Moment bounds for two spin-1 ions joined by two ligands at 80°

The cluster has eight orbitals and 12 electrons, with model parameters in eV:
- ions A and B: orbitals d₁ and d₂ at ε = −6; U = 6, J = 1
- ligands L and M: orbitals x and y at ε = −6; U = 3, J = 0.6
Each atom has Σ εᵢnᵢ + U Σ nᵢ↑nᵢ↓, plus Kanamori's (U − 5J/2)nᵢnⱼ − 2J Sᵢ·Sⱼ + J(c†ᵢ↑c†ᵢ↓cⱼ↓cⱼ↑ + h.c.) for each pair of its orbitals. The hopping −t Σσ (c†ᵢσ cⱼσ + h.c.) has t = 0.64 for A(d₁)–L(x) and A(d₁)–M(x); t = −0.64 for B(d₁)–L(x) and B(d₁)–M(x); t = 0.77 for A(d₁)–L(y), B(d₁)–L(y), A(d₁)–M(y) and B(d₁)–M(y).

E(S) is this finite model's lowest energy with total spin S, measured from −42 eV, the rounded minimum without hopping. Do high-degree operators on single atoms or bilinears between atoms give the better lower bound?

Bounds are rounded outwards (lower ones down, upper ones up). Gaps and percentages come from the printed numbers, and those marked ≤ are rounded up.

Writing n(s) for n electrons with spin s, the interacting atoms have these lowest energies at and near their fillings:
- A and B: 1(1/2) at −6; 2(0) at −7; 2(1) at −9; 3(1/2) at −5
- L and M: 2(0) at −9.6; 2(1) at −10.8; 3(1/2) at −12; 4(0) at −12

Without hopping, a lowest state has 2(1) on A, 4(0) on L, 4(0) on M and 2(1) on B, at −9 − 12 − 12 − 9. With it, numerical eigenvectors give E(0) ≤ −0.89778, E(1) ≤ −0.89666 and E(2) ≤ −0.89441. For certified lower bounds we minimize ⟨H⟩ over symmetric moments that make ⟨X†Y⟩ positive semidefinite for X and Y in one list for the whole cluster, in a state annihilated by Σnᵢ − 12, by the total Sᶻ − S and S⁺, and by operators that lead to an impossible sector. The list always has 1, c, c† and the bilinears within each atom.

One route adds the bilinears between atoms, which gives the D, Q and G conditions. The other makes each interacting atom's density matrix positive, and adds the spin-½ parts of its cubic operators c†cc and quintic ones c†c†ccc, with adjoints, in which just one orbital, a hopping one, appears an odd number of times. For example, with A's orbitals numbered in order, the commutator of c₁↑ with that atom's energy is −6c₁↑ + 6n₁↓c₁↑ + 3n₂↑c₁↑ + 4n₂↓c₁↑ − S⁻₂c₁↓ + c†₁↓c₂↓c₂↑. Spin dressing adds Sᶻc↑ + S⁻c↓, with an ion's spin and another atom's hopping electron.

constraints | moments for each S | seconds | E(0) ≥ | E(1) ≥ | E(2) ≥ | gap/|E(0)|
atomic density matrices | 111, 225, 225 | 0.3 | −1.141 | −1.091 | −0.8988 | 27%
those + cubic | 283, 569, 569 | 1.8 | −0.9657 | −0.9458 | −0.89446 | 7.6%
those + cubic + quintic | 679, 1361, 1361 | 13 | −0.9570 | −0.9428 | −0.89446 | 6.6%
DQG | 289, 696, 696 | 2.6 | −0.89806 | −0.89671 | −0.89442 | 0.031%
DQG + atomic density matrices | 299, 713, 713 | 6.9 | −0.89804 | −0.89671 | −0.89442 | 0.029%
both routes | 811, 1737, 1737 | 48 | −0.89793 | −0.89669 | −0.89442 | 0.017%
both + spin dressing | 998, 2137, 2137 | 78 | −0.89789 | −0.89669 | −0.89442 | ≤0.02%

For the singlet, which hopping takes down to −0.898 eV, DQG ends within 0.28 meV, while the atomic route leaves 59.22 meV. The trial states put the triplet 1.12 meV above the singlet, and the table proves at least 1.09 meV. These are some uncertified optimal moments for S = 0, each rounded on its own, where a hop is Σσ (c†c + h.c.).

mean of | first row | with cubic | DQG | last row | trial state, symmetrized
electrons in A(d₁) | 1.000 | 1.038 | 1.090 | 1.090 | 1.090
electrons in A(d₂) | 1.133 | 1.073 | 1.000 | 1.000 | 1.000
electrons in L(x) | 1.988 | 1.956 | 1.966 | 1.966 | 1.966
electrons in L(y) | 1.879 | 1.933 | 1.944 | 1.944 | 1.944
electrons in B(d₁) | 1.000 | 1.038 | 1.090 | 1.090 | 1.090
electrons in B(d₂) | 1.133 | 1.073 | 1.000 | 1.000 | 1.000
spin squared on A | 1.834 | 1.859 | 1.886 | 1.887 | 1.887
spin squared on B | 1.834 | 1.859 | 1.886 | 1.887 | 1.887
hop A(d₁)–L(x) | 0.077 | 0.285 | 0.242 | 0.244 | 0.244
hop A(d₁)–L(y) | 0.651 | 0.366 | 0.328 | 0.326 | 0.326
hop L(x)–B(d₁) | −0.077 | −0.285 | −0.242 | −0.244 | −0.244
hop L(y)–B(d₁) | 0.651 | 0.366 | 0.328 | 0.326 | 0.326
spin product of A and B | −1.733 | −1.777 | −1.823 | −1.823 | −1.823

Scaling every hopping changes the comparison as follows, leaving out S = 2 (within 1 meV throughout).

S | factor | E(S) ≤ | with cubic | gap | DQG | gap
0 | 0.25 | −0.062144 | −0.06252 | 0.61% | −0.062147 | ≤0.01%
0 | 0.5 | −0.24285 | −0.2484 | 2.3% | −0.24287 | ≤0.01%
0 | 2 | −2.9302 | −3.466 | 18% | −2.9334 | 0.11%
0 | 4 | −12.3032 | −12.425 | 0.99% | −12.3104 | 0.059%
1 | 0.25 | −0.062139 | −0.06242 | 0.45% | −0.062140 | ≤0.01%
1 | 0.5 | −0.24276 | −0.2468 | 1.7% | −0.24277 | ≤0.01%
1 | 2 | −2.91963 | −3.347 | 15% | −2.92019 | 0.019%
1 | 4 | −10.2637 | −10.565 | 2.9% | −10.2722 | 0.083%